Density-matrix bounds for HOS as the S–O bond stretches, (9e, 7o)

The model geometry is Cs, with these bond lengths in Å: S–O 1.64; O–H 0.97. Angle: H–O–S 108°. From there S–O is set to r = 1.4, 1.64, 2, 2.4, 2.8, 3.3 and 4.1 Å, the pieces moving rigidly. At each point H is the Coulomb Hamiltonian of 9 electrons in the 7 natural orbitals of a ²A″ CASSCF/def2-SVP solution, with 8 inner orbitals (7 a′, 1 a″) kept full. This finite model is defined by its integrals in double precision, and its lower bounds say nothing about the continuum.

Orbitals at 1.64 Å (Cs labels; main atomic weights):
1 (a′): on O; O 2s 76%, O 2p 15%
2 (a″): π(S–O); O 2p 84%, S 3p 15%
3 (a′): σ(O–H); O 2p 66%, H 1s 28%
4 (a′): σ(S–O); O 2p 63%, S 3p 32%
5 (a″): π*(S–O); S 3p 85%, O 2p 15%
6 (a′): σ*(S–O); S 3p 53%, O 2p 25%, non-valence 11%
7 (a′): σ*(O–H); H 1s 58%, O 2p 21%, non-valence 13%

E(r) is H's lowest doublet eigenvalue, in millihartree (mEh) from −472.726 hartree. The correlation energy will mean its depth below Φ, the high-spin determinant of these orbitals with most weight in that state. How do the lower bounds hold up along this path, and what do they prove about its shape?

Energy bounds are rounded outwards (lower ones down, upper ones up). The gaps and percentages that follow come from the printed numbers.

⟨H⟩ is linear in the one- and two-electron density matrices (the moments), so its minimum under conditions that every state obeys is a lower bound, here certified in interval arithmetic. The minimizing moments are called the optimum. With annihilators a, occupations n = a†a and their total N, ⟨B†B⟩ ≥ 0 for any linear combination B of monomials aa (D), a†a† (Q) or a†a (G). For aaa (T1) or a†aa (T2), the three-electron terms cancel in ⟨B†B + BB†⟩ ≥ 0. With S_z = S = 1/2, the sum rules are ⟨X(N↑ − 5)⟩ = ⟨X(N↓ − 4)⟩ = ⟨XS₊⟩ = 0 for X = 1 or a†a.

Full CI gives the trial state Ψ (²A″), which is numerically exact, so the gaps below are the lower bounds' own slack.
r | natural occupations | weight of Φ | correlation energy | E ≤
1.4 Å | 2.00 1.99 1.98 1.98 1.01 0.02 0.02 | 0.98 | 57.0 | −7.870
1.64 Å | 2.00 1.99 1.98 1.97 1.01 0.04 0.02 | 0.97 | 70.6 | −70.775
2 Å | 2.00 1.98 1.97 1.89 1.02 0.11 0.03 | 0.92 | 93.7 | −41.283
2.4 Å | 2.00 1.99 1.98 1.64 1.01 0.36 0.03 | 0.78 | 130 | −2.587
2.8 Å | 2.00 2.00 1.98 1.33 1.00 0.67 0.02 | 0.58 | 185 | 11.458
3.3 Å | 2.00 2.00 1.98 1.13 1.00 0.87 0.02 | 0.44 | 240 | 15.495
4.1 Å | 2.00 2.00 1.98 1.03 1.00 0.97 0.02 | 0.38 | 287 | 16.894
At 2.8 Å, 3.3 Å and 4.1 Å, Φ is a poor reference. It may lie well above the Hartree–Fock determinant, which would make the relative gaps there look smaller.

Lower bounds, with each gap as a share of the correlation energy:
r | DQ | DQG | DQG+T1 | DQG+T1+T2
1.4 Å | −193.2 (325%) | −10.25 (4.2%) | −8.979 (1.9%) | −7.965 (0.17%)
1.64 Å | −312 (342%) | −74.31 (5.0%) | −72.695 (2.7%) | −70.964 (0.27%)
2 Å | −388 (370%) | −46.52 (5.6%) | −44.32 (3.2%) | −41.521 (0.25%)
2.4 Å | −448 (343%) | −7.75 (4.0%) | −5.17 (2.0%) | −2.736 (0.11%)
2.8 Å | −485 (268%) | 7.49 (2.1%) | 9.907 (0.84%) | 11.399 (0.032%)
3.3 Å | −532 (228%) | 12.59 (1.2%) | 14.544 (0.40%) | 15.478 (0.0071%)
4.1 Å | −592 (212%) | 14.57 (0.81%) | 16.220 (0.23%) | 16.887 (0.0024%)
mean seconds | 0.6 | 0.9 | 1.4 | 15

Next is the DQG optimum, uncertified. An eigenvalue is the least value of a condition's mean square over B with coefficients of norm 1 (– if above −10⁻⁵). At 3.3 Å and 4.1 Å another doublet is so close that the optimum may resemble a mixture of states.
r | DQG gap | largest difference from Ψ's occupations | T1 eigenvalue | T2 eigenvalue | gap closed by T1
1.4 Å | 2.38 | 0.0013 | −0.0015 | −0.0019 | 53%
1.64 Å | 3.535 | 0.0029 | −0.0026 | −0.0035 | 46%
2 Å | 5.237 | 0.0085 | −0.0038 | −0.0066 | 42%
2.4 Å | 5.163 | 0.012 | −0.0050 | −0.0082 | 50%
2.8 Å | 3.968 | 0.018 | −0.0059 | −0.0092 | 61%
3.3 Å | 2.905 | 0.023 | −0.0059 | −0.0086 | 67%
4.1 Å | 2.324 | 0.014 | −0.0062 | −0.0086 | 71%

At 1.64 Å, Ψ has the leading weights |2222100⟩ 0.965, |2220120⟩ 0.0097, |2121210⟩ 0.0086 (digits are occupations of that point's natural orbitals, in order). The DQG optimum violates T1, for example on orbitals 3 [σ(O–H)], 4 [σ(S–O)], 6 [σ*(S–O)] and 7 [σ*(O–H)]. Take B₁ = a₆↓a₃↓a₃↑ and B₂ = a₇↓a₄↓a₃↑ (braces are anticommutators).
rounded mean of | Ψ | DQG
{B₁†, B₁} = n₃↑n₃↓n₆↓ + (1−n₃↑)(1−n₃↓)(1−n₆↓) = 1 − n₃↑ − n₃↓ − n₆↓ + n₃↑n₃↓ + n₃↑n₆↓ + n₃↓n₆↓ | 0.0221 | 0.0227
{B₂†, B₂} = n₃↑n₄↓n₇↓ + (1−n₃↑)(1−n₄↓)(1−n₇↓) | 0.0040 | 0.0020
{B₁†, B₂} = [n₃↑ + (1−n₃↑)]a†₃↓a†₆↓a₇↓a₄↓ = a†₃↓a†₆↓a₇↓a₄↓ | −0.0087 | −0.0094
In the last column the cross term's size exceeds the Cauchy–Schwarz limit √(0.0227×0.0020) = 0.0067. For B = B₁ + 2B₂, ⟨B†B + BB†⟩ = 0.0227 + 4×0.0020 − 4×0.0094 = −0.0069, against 0.0033 in Ψ. Alone, this 2×2 block gains next to nothing.

That optimum also violates T2, for example on orbitals 3 [σ(O–H)], 4 [σ(S–O)], 6 [σ*(S–O)] and 7 [σ*(O–H)]. Take B₁ = a†₇↑a₆↓a₃↓ and B₂ = a†₇↑a₇↓a₄↓.
rounded mean of | Ψ | DQG
{B₁†, B₁} = n₃↓n₆↓(1−n₇↑) + (1−n₃↓)(1−n₆↓)n₇↑ = n₇↑ + n₃↓n₆↓ − n₃↓n₇↑ − n₆↓n₇↑ | 0.0221 | 0.0221
{B₂†, B₂} = n₄↓(1−n₇↑)n₇↓ + (1−n₄↓)n₇↑(1−n₇↓) | 0.0038 | 0.0021
{B₁†, B₂} = [(1−n₇↑) + n₇↑]a†₃↓a†₆↓a₇↓a₄↓ = a†₃↓a†₆↓a₇↓a₄↓ | −0.0087 | −0.0094
In the last column the cross term's size exceeds the Cauchy–Schwarz limit √(0.0221×0.0021) = 0.0068. For B = B₁ + 2B₂, ⟨B†B + BB†⟩ = 0.0221 + 4×0.0021 − 4×0.0094 = −0.0071, against 0.0025 in Ψ. Alone, this 2×2 block gains next to nothing.

At 2 Å, where the DQG gap is largest in mEh, Ψ has the leading weights |2222100⟩ 0.921, |2220120⟩ 0.039, |2121210⟩ 0.017. The DQG optimum violates T2, for example on orbitals 3 [σ(O–H)], 6 [σ*(S–O)] and 7 [σ*(O–H)]. Take B₁ = a†₆↓a₇↓a₃↓ and B₂ = a†₆↑a₇↓a₃↑.
rounded mean of | Ψ | DQG
{B₁†, B₁} = n₃↓(1−n₆↓)n₇↓ + (1−n₃↓)n₆↓(1−n₇↓) = n₆↓ − n₃↓n₆↓ + n₃↓n₇↓ − n₆↓n₇↓ | 0.0010 | −0.0007
{B₂†, B₂} = n₃↑(1−n₆↑)n₇↓ + (1−n₃↑)n₆↑(1−n₇↓) | 0.0020 | −0.0007
{B₁†, B₂} = −[n₇↓ + (1−n₇↓)]a†₃↓a†₆↑a₆↓a₃↑ = −a†₃↓a†₆↑a₆↓a₃↑ | −0.0008 | −0.0021
The last column's −0.0007 for B₁ is already impossible, and the cross term makes it worse. For B = B₁ + B₂, ⟨B†B + BB†⟩ = −0.0007 − 0.0007 − 2×0.0021 = −0.0056, against 0.0014 in Ψ. Alone, this 2×2 block gives E ≥ −46.46, closing 1.1% of the gap.

That optimum also violates T1, for example on orbitals 3 [σ(O–H)], 4 [σ(S–O)], 6 [σ*(S–O)] and 7 [σ*(O–H)]. Take B₁ = a₆↓a₃↓a₃↑ and B₂ = a₇↓a₄↓a₃↑.
rounded mean of | Ψ | DQG
{B₁†, B₁} = n₃↑n₃↓n₆↓ + (1−n₃↑)(1−n₃↓)(1−n₆↓) = 1 − n₃↑ − n₃↓ − n₆↓ + n₃↑n₃↓ + n₃↑n₆↓ + n₃↓n₆↓ | 0.0578 | 0.0580
{B₂†, B₂} = n₃↑n₄↓n₇↓ + (1−n₃↑)(1−n₄↓)(1−n₇↓) | 0.0038 | 0.0019
{B₁†, B₂} = [n₃↑ + (1−n₃↑)]a†₃↓a†₆↓a₇↓a₄↓ = a†₃↓a†₆↓a₇↓a₄↓ | 0.0129 | 0.0154
In the last column the cross term's size exceeds the Cauchy–Schwarz limit √(0.0580×0.0019) = 0.0105. For B = B₁ − 3B₂, ⟨B†B + BB†⟩ = 0.0580 + 9×0.0019 − 6×0.0154 = −0.0173, against 0.0146 in Ψ. Alone, this 2×2 block gains next to nothing.

At 4.1 Å, Ψ has the leading weights |2222100⟩ 0.383, |2220120⟩ 0.358, |2221110⟩ 0.246. The DQG optimum violates T2, for example on orbitals 3 [σ(O–H)], 4 [σ(S–O)], 6 [σ*(S–O)] and 7 [σ*(O–H)]. Take B₁ = a†₆↓a₇↑a₃↓ and B₂ = a†₄↑a₇↑a₃↑.
rounded mean of | Ψ | DQG
{B₁†, B₁} = n₃↓(1−n₆↓)n₇↑ + (1−n₃↓)n₆↓(1−n₇↑) = n₆↓ − n₃↓n₆↓ + n₃↓n₇↑ − n₆↓n₇↑ | 0.0005 | 0.0007
{B₂†, B₂} = n₃↑(1−n₄↑)n₇↑ + (1−n₃↑)n₄↑(1−n₇↑) | 0.0010 | 0.0006
{B₁†, B₂} = −[n₇↑ + (1−n₇↑)]a†₃↓a†₄↑a₆↓a₃↑ = −a†₃↓a†₄↑a₆↓a₃↑ | 0.0001 | −0.0031
In the last column the cross term's size exceeds the Cauchy–Schwarz limit √(0.0007×0.0006) = 0.0006. For B = B₁ + B₂, ⟨B†B + BB†⟩ = 0.0007 + 0.0006 − 2×0.0031 = −0.0049, against 0.0017 in Ψ. Alone, this 2×2 block, the better of two tried, gives E ≥ 14.60, closing 1.3% of the gap.

One point's lower bound and another's upper bound enclose E(4.1 Å) − E(1.64 Å), which the trial energies put at 87.669.
conditions | at least | at most | width over that
DQG | 14.57 − (−70.775) = 85.345 | 16.894 − (−74.31) = 91.204 | 6.7%
DQG+T1 | 16.220 − (−70.775) = 86.995 | 16.894 − (−72.695) = 89.589 | 3.0%
DQG+T1+T2 | 16.887 − (−70.775) = 87.662 | 16.894 − (−70.964) = 87.858 | 0.22%
DQG proves that 1.64 Å is the lowest of these points in this orbital space, whereas DQ cannot rule out 1.4 Å, 2 Å, 2.4 Å, 2.8 Å, 3.3 Å or 4.1 Å.